Three different atoms in a one-dimensional trap

Atoms A, B and C of masses 1, 1 and 1 move on a continuous line, each in a harmonic trap with ħ = ω = 1. Pairs repel by gδ(x − x′), with g(AB) = 2, g(AC) = 3 and g(BC) = 1. E is the lowest level of even parity of the internal motion, without the centre of mass's ½.

Bounds are rounded outwards (lower ones down, upper ones up). Gaps come from the printed numbers.

In mass-scaled coordinates this is a plane oscillator, where a pair of reduced mass μ makes a δ line of strength γ = g√μ: 2√(1/2) = 1.4142 for AB, 3√(1/2) = 2.1213 for AC and 1√(1/2) = 0.70711 for BC. Each ordering fills a wedge of angle φ, with cos²φ = (1/2) × (1/2)/1² = 1/4 (60.00°) for BAC, cos²φ = (1/2) × (1/2)/1² = 1/4 (60.00°) for ABC and cos²φ = (1/2) × (1/2)/1² = 1/4 (60.00°) for ACB. Free levels are 1, 3, 3, 3, 5, 5, 5, 5, …, and hard cores on all three pairs give 1 + 180°/60.00° in BAC, so 1 ≤ E ≤ 4.

In the free state with (0, 0) quanta along and across AB, √π V = 1.4142 + 2.1213 + 0.70711 ≈ 4.243, so first order estimates 1 + 4.243/√π = 3.394.

Weinstein weakens each line by letting it act on only n Hermite modes. With G their free resolvent, each negative eigenvalue of 1/γ + G(ε) is a level lifted above ε. Take ε = 2.1 and the mode exp(−x²/2), which leaves 1.6 for the motion across. On one line G = Γ(−0.55)/2Γ(−0.05) = 0.0867. Between lines √π G = Σⱼ C(2j, j) 4⁻ʲ cos²ʲφ/(2j + 1 − ε):
AB and AC: −1/1.1 + (1/8)/0.9 + (3/128)/2.9 + (5/1024)/4.9 + 0.00107/6.9 + …, so the whole series gives G = −0.4293
AB and BC: −1/1.1 + (1/8)/0.9 + (3/128)/2.9 + (5/1024)/4.9 + 0.00107/6.9 + …, so G = −0.4293
AC and BC: −1/1.1 + (1/8)/0.9 + (3/128)/2.9 + (5/1024)/4.9 + 0.00107/6.9 + …, so G = −0.4293.
On AB, AC and BC, 1/γ + G = [[0.7071 + 0.0867, −0.4293, −0.4293], [−0.4293, 0.4714 + 0.0867, −0.4293], [−0.4293, −0.4293, 1.4142 + 0.0867]], with eigenvalues −0.0098, 1.11 and 1.75. Of one free level under 2.1, none can stay, so E ≥ 2.1. At 2.15, [[0.837, −0.402, −0.402], [−0.402, 0.601, −0.402], [−0.402, −0.402, 1.544]] lifts zero of one, too few.

Rayleigh–Ritz with polynomials in each wedge's polar coordinates gives upper bounds. Gaps are relative to the shift from 1, about 1.32.
n | trial functions | lower | upper | gap | time
1 | 7 | 2.10 | 2.35 | 19% | 60 ms
2 | 19 | 2.298 | 2.324 | 2.0% | 70 ms
4 | 61 | 2.3185 | 2.3233 | 0.36% | 80 ms
8 | 127 | 2.3220 | 2.3233 | 0.098% | 0.12 s
16 | 271 | 2.32286 | 2.32324 | 0.029% | 0.23 s
32 | 433 | 2.32311 | 2.32324 | 0.0098% | 0.56 s
So 2.32311 ≤ E ≤ 2.32324. Eight modes give 1.857 without AB (whose trial ⟨V⟩ is 0.247), 1.757 without AC (whose trial ⟨V⟩ is 0.233) and 1.997 without BC (whose trial ⟨V⟩ is 0.240).

The same methods enclose the other low levels of this symmetry.
level | free | bounds (lower at n = 8) | all cores hard
second | 3 | [3.437516, 3.437534] | 1 + 180°/60.00° ≈ 4.000 in ABC
third | 3 | [3.600395, 3.600403] | 1 + 180°/60.00° ≈ 4.000 in ACB
fourth | 3 | [4.1649, 4.1682] | 3 + 180°/60.00° ≈ 6.000 in BAC
fifth | 5 | [5.341734, 5.341758] | 3 + 180°/60.00° ≈ 6.000 in ABC
sixth | 5 | [5.491693, 5.491710] | 3 + 180°/60.00° ≈ 6.000 in ACB

Scaling all couplings:
g(AB), g(AC), g(BC) | lower at n = 16 | upper
0.2, 0.3, 0.1 | 1.2224635 | 1.2224681
1, 1.5, 0.5 | 1.85685 | 1.85703
4, 6, 2 | 2.82410 | 2.82450
20, 30, 10 | 3.668102 | 3.668146